Ising network of six spins with a staggered mode

With Pauli matrices X, Y, Z, and no cut-off on the quanta, whose energy is the unit,
H = h + a†a + gV(a + a†), g = 0.2,
h = X₁ + X₂ + X₃ + X₄ + X₅ + X₆ + 0.5(Z₁Z₂ + Z₂Z₃ + Z₂Z₅ + Z₂Z₆ + Z₃Z₄ + Z₅Z₆),
V = Z₁ − Z₂ + Z₃ − Z₄ + Z₅ + Z₆.
Enclose the lowest energy E.

Bounds are rounded outwards (lower ones down, upper ones up). Gaps come from the printed numbers.

h has the lowest level −6.3386. With |A|² = A†A, dropping |a + gV|² leaves h − 0.04V² ≥ −6.764, where
V² = 6 − 2(Z₁Z₂ − Z₁Z₃ + Z₁Z₄ − Z₁Z₅ − Z₁Z₆ + Z₂Z₃ − Z₂Z₄ + Z₂Z₅ + Z₂Z₆ + Z₃Z₄ − Z₃Z₅ − Z₃Z₆ + Z₄Z₅ + Z₄Z₆ − Z₅Z₆).
The bound ignores the commutators
C = [h, V] = −2i(Y₁ − Y₂ + Y₃ − Y₄ + Y₅ + Y₆),
D = [V, C] = −4(X₁ + X₂ + X₃ + X₄ + X₅ + X₆),
C†C = 24 − 8(Y₁Y₂ − Y₁Y₃ + Y₁Y₄ − Y₁Y₅ − Y₁Y₆ + Y₂Y₃ − Y₂Y₄ + Y₂Y₅ + Y₂Y₆ + Y₃Y₄ − Y₃Y₅ − Y₃Y₆ + Y₄Y₅ + Y₄Y₆ − Y₅Y₆).

Eigenstates have ⟨[H, Va]⟩ = ⟨(C − V)a − gV²⟩ = 0. Adding cg times this and its adjoint turns the square into |a + g(1 − c)V − gcC|², and leaves h − g²[(1 + c²)V² − c(1 − c)D + c²C†C]. Its lowest level, a lower bound on E for any c, is at least −6.676 at c = 0.15, −6.665 at 0.2, −6.663 at 0.25, −6.670 at 0.3 and −6.712 at 0.4 (near the best of eleven values tried, 20 ms in all). For c = 0.25 the operator is
h − 0.0425V² + 0.0075D − 0.0025C†C = −0.315 + 0.97(X₁ + X₂ + X₃ + X₄ + X₅ + X₆) + 0.02(Y₁Y₂ − Y₁Y₃ + Y₁Y₄ − Y₁Y₅ − Y₁Y₆ + Y₂Y₃ − Y₂Y₄ + Y₂Y₅ + Y₂Y₆ + Y₃Y₄ − Y₃Y₅ − Y₃Y₆ + Y₄Y₅ + Y₄Y₆ − Y₅Y₆) + 0.585(Z₁Z₂ + Z₂Z₃ + Z₂Z₅ + Z₂Z₆ + Z₃Z₄) − 0.085(Z₁Z₃ − Z₁Z₄ + Z₁Z₅ + Z₁Z₆ + Z₂Z₄ + Z₃Z₅ + Z₃Z₆ − Z₄Z₅ − Z₄Z₆) + 0.415Z₅Z₆.

The adiabatic bound works with the coordinate q = (a + a†)/2 instead. The zero-point energy of an oscillator of frequency κ gives a†a ≥ (1 − κ²)q² − (1 − κ)/2, and what is left can be minimized at each q. The lowest level of h + 0.4qV is concave in q, so it lies above its chords, and its slope is at most 2.4 in size. At q = 0, ±0.2, …, ±1.4 it is at least −6.339, −6.386, −6.517, −6.711, −6.951, −7.223, −7.522, −7.841. With κ = 0.45 the worst piece is −5.863 − 1.36q + 0.7975q² − 0.275, at q ≈ 0.853, so E ≥ −6.718. A finer and wider grid gives −6.715 at κ = 0.4, and a coherent state at q = 0.45 gives E ≤ −6.357.

Ritz gives −6.499 with 1 quantum, −6.540 with 2, −6.55469 with 4 and −6.5552764 with 8. From below, E ≥ x if every 64×64 pivot Fₙ = h + n − x − (n + 1)g²VFₙ₊₁⁻¹V is positive, where a completed square shows Fₙ ≥ n/2 for large n. With that and Ritz at 18 quanta, E is in [−6.5552767, −6.5552766] (70 ms). Relative to the shift from h's level (≈ 0.217) the gaps are 96% (square), 50% (commutator) and 74% (adiabatic).

uncertified means | h | V² | D | C†C
lowest level at c = 0 | −6.26 | 12.54 | 21.62 | 11.30
at c = 0.25 | −6.24 | 12.95 | 21.41 | 11.11
Ritz state, with ⟨a†a⟩ ≈ 0.19 | −6.16 | 12.17 | 21.24 | 16.75

As g varies, with the lower bounds on the left:
g | square | commutator (c) | adiabatic (κ) | E | coherent state
0.05 | −6.362 | −6.355 (0.25) | −6.359 (0.96) | [−6.349, −6.348] | −6.338
0.1 | −6.433 | −6.406 (0.25) | −6.418 (0.85) | [−6.382, −6.381] | −6.338
0.15 | −6.561 | −6.501 (0.25) | −6.528 (0.65) | [−6.445, −6.444] | −6.338
0.2 | −6.764 | −6.663 (0.25) | −6.715 (0.4) | [−6.556, −6.555] | −6.357
0.3 | −7.554 | −7.409 (0.2) | −7.589 (0.1) | [−7.204, −7.203] | −7.117
0.4 | −9.244 | −9.144 (0.1) | −9.470 (0.05) | [−9.016, −9.015] | −8.982